Quantum bond vibrations in a C₁₅H₁₁⁻ skeleton with one five-membered ring and two six-membered rings

In a Su–Schrieffer–Heeger model without Coulomb terms, 16 π electrons in all, each of spin ½, move on 15 carbon atoms, bonded along 1–2–3–4–5–6–7–2, 3–13–12–11–10–4, 5–8–9–10, 9–14–15. The one-electron matrix h has −t on each of the 17 bonds, and each t is the coordinate of its own untruncated oscillator, with the potential (t − 1)²/κ and the quantum ω. In units of an unstrained bond's hopping, κ = 0.8 and ω = 0.1. Enclose the ground energy E, counted from the free oscillators' zero-point energy.

Bounds are rounded outwards (lower ones down, upper ones up), and both terms of a bond's energy are rounded so as to lower it. The tables' gaps come from the printed numbers.

At t = 1, det(x + h) = (x − 1)(x + 1)(x¹³ − 16x¹¹ + 95x⁹ − 2x⁸ − 263x⁷ + 14x⁶ + 346x⁵ − 32x⁴ − 192x³ + 24x² + 32x − 4). The occupied Hückel levels are −2.530, −1.936, −1.688, −1.334, −1.000, −0.883, −0.560, −0.125, which before rounding give −20.109. A Lewis structure that doubles 2–7, 3–13, 4–10, 5–6, 8–9, 11–12, 14–15, at t = 1.8, gives E ≤ −7·2.8 = −19.6.

At any geometry the electrons' energy is at least −tr|X| + μ, with X = h − μ, and tr|X| ≤ tr(A + XA⁻¹X)/2 for every matrix A > 0. That is quadratic in the t's, so H lies above a set of softened harmonic oscillators. For μ = 0 and a diagonal A, each atom adds −A/2. A bond gains −ct², with c the mean of 1/A on its two atoms, and its ground energy is −c/(1 − κc) + (ω/2)(√(1 − κc) − 1).
A = 2.3, as in McClelland's bound, gives E ≥ −15·1.15 − 17(0.6667 + 0.0097) = −28.7488. Better, take A = 1.7 on the two atoms with one bond, 2.2 on the seven atoms with two bonds and 2.6 on the six atoms with three bonds:
one bond of type 1–2: c = 195/374, 1 − κc = 109/187, energy −0.8945 − 0.0119
one bond of type 1–3: c = 215/442, 1 − κc = 135/221, energy −0.7963 − 0.011
three bonds of type 2–2: c = 5/11, 1 − κc = 7/11, energy −0.7143 − 0.0102
seven bonds of type 2–3: c = 60/143, 1 − κc = 95/143, energy −0.6316 − 0.0093
five bonds of type 3–3: c = 5/13, 1 − κc = 9/13, energy −0.5556 − 0.0084
So E ≥ −(2·1.7 + 7·2.2 + 6·2.6)/2 − 1·0.9064 − 1·0.8073 − 3·0.7245 − 7·0.6409 − 5·0.564 = −28.3935.

From above, relaxing the bonds to t = 1 + κp, with p the bond order, moves the levels to −3.63, −2.79, −2.55, −2.02, −1.56, −1.36, −0.95, −0.25, at an elastic cost of 5.089. From the unrounded levels, that determinant gives E ≤ −25.140, and mixing in states with one phonon and one electron–hole pair gives E ≤ −25.199 (20 ms). The unrounded levels' HOMO–LUMO gap goes from 0.643 to 1.177. The tables give upper minus lower bound relative to the upper bound's gain over Hückel, here 5.090. The choice A = |X|, with μ at the Fermi level, makes the inequality exact at one geometry. At the relaxed one its diagonal is 1.44, 2.36, 2.26, 2.26, 2.26, 1.99, 1.94, 1.91, 2.22, 2.27, 1.96, 2.04, 1.96, 2.08, 1.63. The first two rows are worked above, and each later bound is a separate certificate with a full matrix A.
A | E ≥ | gap
a number | −28.7488 | 70%
by number of bonds | −28.3935 | 63%
|X| with every t ≈ 1.47 | −26.792 | 31%
|X| at the relaxed geometry | −25.403 | 4.0%
optimized (40 ms) | −25.398 | 3.9%

At the relaxed geometry the comparison potential touches the true one and is convex, so for classical nuclei that geometry is the global minimum (to 10⁻⁶ in energy). The optimized A leaves frequencies of 0.51 to 0.83 times ω. Against the determinant it loses 0.258, 1.9% of that in the potential's minimum and 98.1% in zero-point energy, while the phonon admixture gains 0.059. Uncertified:
bonds | Hückel p | relaxed t | mean t in the lower bound
1–2 | 0.76 | 1.67 | 1.65
2–3 | 0.40 | 1.28 | 1.28
2–7 | 0.48 | 1.32 | 1.32
3–4 | 0.54 | 1.43 | 1.43
3–13 | 0.63 | 1.54 | 1.53
4–5 | 0.50 | 1.41 | 1.40
4–10 | 0.52 | 1.42 | 1.42
5–6 | 0.51 | 1.36 | 1.36
5–8 | 0.57 | 1.47 | 1.46
6–7 | 0.77 | 1.67 | 1.65
8–9 | 0.64 | 1.53 | 1.52
9–10 | 0.47 | 1.39 | 1.38
9–14 | 0.45 | 1.30 | 1.30
10–11 | 0.59 | 1.46 | 1.46
11–12 | 0.69 | 1.57 | 1.56
12–13 | 0.64 | 1.49 | 1.49
14–15 | 0.88 | 1.74 | 1.73

one change | range of relaxed t | E ≥, relaxed A | E ≥, optimized A | E ≤ | gap
ω = 0.03 | as above | −25.220 | −25.219 | −25.159 | 1.2%
ω = 0.3 | as above | −25.927 | −25.886 | −25.301 | 11%
ω = 0.5 | as above | −26.451 | −26.348 | −25.389 | 18%
ω = 1 | as above | −27.760 | −27.428 | −25.564 | 34%
κ = 0.1 | 1.04 to 1.09 | −20.773 | −20.773 | −20.741 | 5.1%
κ = 0.2 | 1.08 to 1.18 | −21.436 | −21.435 | −21.375 | 4.7%
κ = 0.3 | 1.11 to 1.27 | −22.098 | −22.096 | −22.010 | 4.5%
κ = 1.2 | 1.38 to 2.12 | −28.054 | −28.045 | −27.773 | 3.5%
κ = 1.5 | 1.45 to 2.41 | −30.052 | −30.038 | −29.718 | 3.3%